Model of an ion on its first red and second blue sidebands: second level of a sector

A doublet (σz = ±1, σ₊ = σ₋† = |↑⟩⟨↓|) couples to an untruncated oscillator a. In units of a's quantum,
H = a†a + 0.25σz + 0.6(aσ₊ + a†σ₋) + 0.2(a†²σ₊ + a²σ₋).
Enclose the second-lowest eigenvalue E among the states that H connects to |0,↓⟩ (no quanta).

Bounds are rounded outwards (lower ones down, upper ones up). Gaps and percentage errors come from the printed numbers.

aσ₊ annihilates |0,↓⟩, and a†²σ₊ and a†σ₋ alternately generate |0,↓⟩, |2,↑⟩, |3,↓⟩, |5,↑⟩, |6,↓⟩, …. In this chain d(n) = ⟨n|H|n⟩ and β(n) = ⟨n−1|H|n⟩², counting sites from 0.
|3j,↓⟩: d(2j) = 3j − 0.25, β(2j) = 0.36(3j).
|3j+2,↑⟩: d(2j+1) = (3j+2) + 0.25 = 3j + 2.25, β(2j+1) = 0.04(3j+2)(3j+1).
Thus d = −0.25, 2.25, 2.75, 5.25, 5.75, 8.25, 8.75, 11.25, … and β = 0, 0.08, 1.08, 0.8, 2.16, 2.24, 3.24, 4.4, ….

For any weight q > 0, a link can lower the energy by at most qψ(n)² + (β/q)ψ(n−1)², by a completed square. So H ≥ diag R, with R(n) = d(n) − q(n) − β(n+1)/q(n+1) and q(0) = 0. For the tail, q(2j) = 0.64(3j) and q(2j+1) = 0.64(3j+2) give
R(2j) = 3j − 0.25 − 0.64(3j) − 0.0625(3j+1) = 0.8925j − 0.3125,
R(2j+1) = 3j + 2.25 − 0.64(3j+2) − 0.5625 = 1.08j + 0.4075.
Beyond site 5, R(n) ≥ R(6) = 2.365 ≥ x = 1.36, so there the pivots of H − x, eliminated inwards by p(n) = d(n) − x − β(n+1)/p(n+1), are at least q(n). From q(6) = 5.76, rounding down:
p(5): 6.89 − 3.24/5.76 → 6.327
p(4): 4.39 − 2.24/6.327 → 4.035
p(3): 3.89 − 2.16/4.035 → 3.354
p(2): 1.39 − 0.8/3.354 → 1.151
p(1): 0.89 − 1.08/1.151 → −0.049
p(0): −1.61 + 0.08/0.049 → 0.022
With one negative pivot, Sylvester's law of inertia allows at most one level below x, so E ≥ 1.36.

Cutting the chain after site 5 can only raise each level (Ritz). At x = 1.362, rounding up:
p(5): 6.888 → 6.888
p(4): 4.388 − 2.24/6.888 → 4.063
p(3): 3.888 − 2.16/4.063 → 3.357
p(2): 1.388 − 0.8/3.357 → 1.15
p(1): 0.888 − 1.08/1.15 → −0.051
p(0): −1.612 + 0.08/0.051 → −0.043
Two are negative, so E < 1.362.

Likewise, with more digits and enough sites to converge, for levels 1 to 3:
level | uncoupled | lower | upper
1 | −0.25 | −0.2870 | −0.2869
2 | 2.25 | 1.3609 | 1.3610
3 | 2.75 | 3.1741 | 3.1742
Levels 1 and 2 stay at least 1.64 apart.

Levels 1 to 3 have the mean spacing D ≈ 1.73. Each row is a separate certificate, whose pivots keep more digits than the worked ones.
last site kept | lower (pivots) | upper (chain cut there) | gap/D | time
1 | 0.58 (tail) | 2.29 | 0.99 | 3 ms
2 | 1.35 | 1.46 | 0.064 | 4 ms
3 | 1.360 | 1.376 | 0.0092 | 4 ms
5 | 1.36094 | 1.36107 | 7.5e-5 | 4 ms
6 | 1.3609663 | 1.3609752 | 5.1e-6 | 5 ms
8 | 1.360968758 | 1.360968784 | 1.5e-8 | 7 ms
(tail): set by the least R further out.

The uncertified eigenvector's largest weights are 52.3% on |2,↑⟩, 42.7% on |3,↓⟩ and 3.0% on |5,↑⟩, with ⟨a†a⟩ ≈ 2.50 and ⟨σz⟩ ≈ 0.107. Second-order perturbation theory about site 1 gives 2.25 + 0.08/2.5 − 1.08/0.5 ≈ 0.122, which is too low by 72% of D.